11 particles with the Coulomb repulsion 1/r in a periodic 2D cell

11 identical classical particles lie in a periodic cell of area 11, which is a square. They and their images interact by v(r) = 1/r, in a uniform neutralizing background. Enclose e₀, the least value of the energy per particle e.

Bounds, including those on the frustration, are rounded outwards (lower ones down, upper ones up) after allowing for numerical error, which can move even a round value. Gaps come from the printed bounds.

The edges are 3.317, 3.317, and the wave exp(2πik·x) with indices (n₁ n₂) has k² = q/11, where q = n₁² + n₂². Take Ewald's split v = s + w with s = erfc(√π r)/r, and let a hat denote the Fourier transform. Then e = b + ½ Σ s(r) + ½ Σ m ŵ(k). The first sum is over a particle's partners and images, averaged over particles, and the second over k ≠ 0, with m = |Σ exp(2πik·x)|²/121. The constant is b = [−ŝ(0) − w(0)]/2 = −2. Both sums are nonnegative, so e₀ ≥ −2.0001.

A Bravais lattice fits if its reciprocal basis has integer indices with determinant ±11. The best found are:
basis | q | first three r (partners) | ½ Σ s | ½ Σ m ŵ | e, at most
(1 3) (3 −2) | 10, 13 | 0.953 (2), 1.087 (2), 1.243 (2) | 0.0251 | 0.0251 | −1.9498
(1 2) (4 −3) | 5, 25 | 0.674 (2), 1.348 (2), 1.508 (2) | 0.136 | 0.136 | −1.728
(1 1) (6 −5) | 2, 61 | 0.426 (2), 0.853 (2), 1.279 (2) | 0.71 | 0.71 | −0.58
(1 0) (0 11) | 1, 121 | 0.302 (2), 0.603 (2), 0.905 (2) | 1.74 | 1.74 | 1.48
None of 304 numerical descents beats the first.

Following Delsarte and Yudin, move a function g(x) = Σ g_k cos(2πk·x)/11 from the first sum to the second. Both stay nonnegative if g lies below s summed over images and g_k ≥ −ŵ(k), and the bound rises by [g₀ − g(0)]/2. Linear programs find g, and Taylor bounds on boxes prove the inequality. Gaps are relative to the 0.0502 between b and the upper bound. Unused waves have g_k = 0, so their ½ Σ m ŵ is dropped, which is listed for the best trial on the same scale. The relaxed (dual) optimum can give an unused wave an impossible m ≤ −0.002, and the first with k² < 5.5 is named.
q up to | waves | lower bound | gap | dropped | violated | seconds
2 | 8 | −1.9948 | 90% | 50% | m(2 0) = −0.57 | 0.08
5 | 20 | −1.9816 | 63% | 50% | m(2 2) = −0.33 | 0.2
10 | 36 | −1.9713 | 43% | 15% | m(4 1) = −0.066 | 0.1
20 | 68 | −1.9570 | 14% | under 0.1% | m(4 3) = −0.021 | 0.1
36 | 112 | −1.9561 | 13% | under 0.1% | m(6 1) = −0.011 | 0.4
53 | 176 | −1.9561 | 13% | under 0.1% | m(7 3) = −0.098 | 0.08
So −1.9561 ≤ e₀ ≤ −1.9498.

Some waves of the best certificate, with m averaged over those related by symmetry (uncertified; 0 means zero within the solvers' tolerance):
indices | number | q | k | ŵ | ŵ + g_k | m, relaxed | m, trial
(1 0) | 4 | 1 | 0.302 | 1.49 | 1.49 | 0 | 0
(1 1) | 4 | 2 | 0.426 | 0.669 | 0.647 | 0 | 0
(2 0) | 4 | 4 | 0.603 | 0.217 | 0.188 | 0 | 0
(2 1) | 8 | 5 | 0.674 | 0.135 | 0.0993 | 0 | 0
(2 2) | 4 | 8 | 0.853 | 0.0382 | 0.00890 | 0 | 0
(3 0) | 4 | 9 | 0.905 | 0.0258 | 0 | 0.047 | 0
(3 1) | 8 | 10 | 0.953 | 0.0177 | 0 | 0.11 | 0.25
(3 2) | 8 | 13 | 1.087 | 0.00592 | 0 | 0.42 | 0.25
(4 0) | 4 | 16 | 1.206 | 0.00207 | 0 | 0.44 | 0
(4 1) | 8 | 17 | 1.243 | 0.00147 | 0.0016 | 0 | 0.25
(3 3) | 4 | 18 | 1.279 | 0.00105 | 0 | 0.011 | 0
Over all waves, and from unrounded values, the trial's ½ Σ (ŵ + g_k) m is 27% of the gap, with 25% from (4 1), and its pairs' s − g is the rest.

The infinite triangular crystal has e = −1.9605. This cell provably frustrates it, by between 0.0044 and 0.011 per particle.